6 repelling beads joined by 9 springs

Classical beads a to f move in three dimensions. Each of the springs ab, bc, bd, be, cd, ce, cf, de, df has the energy r²/2, and each of the 15 pairs of beads adds 1/r², r being their distance. Springs can cross. Enclose the lowest energy E₀.

Bounds are rounded outwards (lower ones down, upper ones up), the best c down, and energies in other dimensions up. Gaps come from the printed bounds.

For any w > 0, 1/r² ≥ m(w) − wr²/2 with m = √(2w), and equality at w = 2/r⁴. Giving each pair a weight w leaves Σ m(w) plus a quadratic form in the positions, with the matrix Ω = L − L(w), where L is the springs' graph Laplacian and L(w) that of the weights. So Ω ⪰ 0 proves E₀ ≥ Σ m(w).

Equal weights. The degrees are 1, 4, 4, 4, 3, 2, and det(λ − L) = λ(λ − 5)(λ⁴ − 13λ³ + 57λ² − 95λ + 48). Its lowest nonzero root, 0.8929, must cover the eigenvalue 6w of L(w), so w = 0.1488 (rounded down) and E₀ ≥ 8.18.

Paths. There are 9, 5, 1 pairs at graph distances D = 1, 2, 3. Try w = c/D⁴. By Cauchy–Schwarz a pair's r² is at most D times the sum of r² along a shortest path, so it loads each spring there by c/D³, shared equally among such paths. The loads, divided by c, are
ab: 1 + 3/8 + 1/27 = 1.412
bc bd: 1 + (3/2)/8 + (1/2)/27 = 1.206
cf df: 1 + 1/8 + (1/2)/27 = 1.1435
be: 1 + 1/8 = 1.125
ce de: 1 + (1/2)/8 = 1.0625
cd: 1
Loads up to 1 keep Ω ⪰ 0, so c ≈ 0.7082. The unrounded c gives m ≈ 1.1901, 0.2975, 0.1322 and E₀ ≥ 12.33. Testing Ω directly allows c = 0.7841, for 12.97.

Free weights. E is convex in the Gram matrix of the beads, so its minimum in 5 dimensions is easy to find, and its unrounded distances give the best w, here rounded down.
pairs | D | r | w | m
ab | 1 | 1.315 | 0.668 | 1.1559
bc bd | 1 | 1.275 | 0.757 | 1.2304
be | 1 | 1.211 | 0.929 | 1.3631
cd | 1 | 1.127 | 1.23 | 1.5684
ce de | 1 | 1.217 | 0.911 | 1.3498
cf df | 1 | 1.256 | 0.804 | 1.2681
ac ad | 2 | 2.500 | 0.0511 | 0.3197
ae | 2 | 2.382 | 0.0621 | 0.3524
bf | 2 | 2.195 | 0.0862 | 0.4152
ef | 2 | 2.085 | 0.105 | 0.4583
af | 3 | 3.400 | 0.0149 | 0.1726
Ω has the diagonal 0.153, 0.803, 0.247, 0.247, 0.082, 0.186, and exact elimination finds only the positive pivots 0.153, 0.08, 0.02, 0.02, 0.001. So E₀ ≥ 13.821. Weights of 14 digits (<0.01 s) give 13.832999, and with the best of 150 descents in 3D,
13.832999 ≤ E₀ ≤ 13.833000.

Relative to the upper bound, the gap is 41% with equal weights, 11% with paths, 6.2% with the best c and under 0.0001% with free weights. The relaxed optimum spans 3 dimensions (numerically), with Σx² = 6.77, 1.38, 0.636 along its principal axes. The best energies found in 1D (17.5349) and in 2D (14.2196) obey the same bound.